Do 5fσ and 5gσ cross in BLi⁷⁺?

An electron in ℝ³ has H = −½Δ − 5/r_A − 3/r_B in atomic units, with A and B fixed R apart. In ξ = (r_A+r_B)/R and η = (r_B−r_A)/R, the level 5fσ has axial angular momentum m = 0, one node in ξ and 3 nodes in η, and 5gσ has m = 0, no node in ξ and 4 nodes in η (the names are those of the united atom). Are their energies E(R) ever equal?

Bounds are rounded outwards (lower ones down, upper ones up). The column "apart by at least" and the percentage come from the printed bounds.

5fσ starts from charge 8's 5f as −32/25 − 0.04876R². 2sσ, 3pσ, 4dσ and 5fσ never cross, so at large R they end at −25/8 (n = 2 on A), −25/18 (n = 3 on A), −9/8 (n = 2 on B) and −25/32 (n = 4 on A), 5fσ with parabolic numbers n₁ = 1, n₂ = 2. There it is about −25/32 − 3/R − 18/(5R²).
5gσ starts from charge 8's 5g as −32/25 − 0.02216R². 1sσ, 2pσ, 3dσ, 4fσ and 5gσ never cross, so at large R they end at −25/2 (n = 1 on A), −9/2 (n = 1 on B), −25/8 (n = 2 on A), −25/18 (n = 3 on A) and −9/8 (n = 2 on B), 5gσ with parabolic numbers n₁ = 0, n₂ = 1. There it is about −9/8 − 5/R − 5/R².
These series put 5fσ lower at small R and 5gσ lower at large R.

With E = −2p²/R², 2r_Ar_B(H−E) is the sum of X = −∂(ξ²−1)∂ + p²(ξ²−1) − 8Rξ on ξ > 1 and Y = −∂(1−η²)∂ + p²(1−η²) − 2Rη on |η| < 1. 5fσ pairs X's second eigenvalue α with Y's fourth β, and 5gσ the lowest with the fifth. As α + β grows with p and vanishes at the level, a level is above a trial energy exactly when its α + β > 0 there. On Laguerre and Legendre series, X and Y are diagonal plus a sum of squares. Dropping the squares beyond a cut gives exact floors under α and β, and zeroing the coefficients beyond it gives ceilings.
At R = 2.5 and p = 2.2, 5fσ has α ≤ −15.6 and β ≤ 14.7, so α + β ≤ −0.9; 5gσ has α ≥ −22.0 and β ≥ 22.5, so α + β ≥ 0.5. So 5fσ < −2(2.2/2.5)² < 5gσ.
At R = 4 and p = 3.7, 5fσ has α ≥ −18.2 and β ≥ 19.9, so α + β ≥ 1.7; 5gσ has α ≤ −28.9 and β ≤ 27.4, so α + β ≤ −1.5. So 5gσ < −2(3.7/4)² < 5fσ.
Hence they cross between 2.5 and 4. At 4, cuts at N Laguerre and L Legendre terms give:
N | L | 5gσ | 5fσ | apart by at least | time
3 | 6 | [−2.23, −1.79] | [−1.67, −1.58] | 0.12 | 10 ms
3 | 8 | [−1.922, −1.890] | [−1.613, −1.596] | 0.277 | 10 ms
4 | 10 | [−1.894, −1.892] | [−1.602, −1.601] | 0.29 | 10 ms

Bisecting [2.5, 4], with cuts that enclose each level to 1/30 of their difference before rounding:
R | 5fσ | 5gσ | lower | N, L (each the larger of the two levels')
3 | [−1.657, −1.656] | [−1.622, −1.621] | 5fσ | 4, 9
3.5 | [−1.64, −1.63] | [−1.78, −1.77] | 5gσ | 4, 9
3.2 | [−1.653, −1.651] | [−1.685, −1.684] | 5gσ | 4, 9
3.1 | [−1.6546, −1.6545] | [−1.6532, −1.6530] | 5fσ | 5, 10
3.15 | [−1.654, −1.653] | [−1.670, −1.668] | 5gσ | 4, 9
3.12 | [−1.6541, −1.6540] | [−1.6595, −1.6594] | 5gσ | 4, 10
3.11 | [−1.6544, −1.6542] | [−1.6563, −1.6562] | 5gσ | 5, 10
A crossing lies in [3.1, 3.11], a range of 0.32%. The product RE falls as R grows, by the virial theorem, so the energy there is between 3.11×(−1.6543)/3.1 ≥ −1.660 and 3.1×(−1.6545)/3.11 ≤ −1.649, using long cuts for 5fσ's floor at 3.11 and its ceiling at 3.1.

There, uncertified, 5fσ has kinetic energy 1.58, ⟨ξ⟩ = 1.63 and ⟨η⟩ = −0.10 in its eigenfunctions of X and Y, and 5gσ has 2.64, 1.43 and −0.07, so the slopes differ by 1.06/3.10 ≈ 0.34. Both have m = 0, yet the non-crossing rule fails, because α is a further conserved quantity: about −16.5 for 5fσ and −24.3 for 5gσ.

Since RE falls, on a stretch [x, y] the difference 5fσ − 5gσ is at least (y × 5fσ's floor at y − x × 5gσ's ceiling at x)/y:
on [5.7, 8], (5.7×1.98 − 8×1.22)/8 ≥ 0.190;
on [4.3, 5.7], (4.3×1.93 − 5.7×1.43)/5.7 ≥ 0.0259;
on [4, 4.3], (4×1.89 − 4.3×1.58)/4.3 ≥ 0.178.
That excludes a crossing from 4 to 8.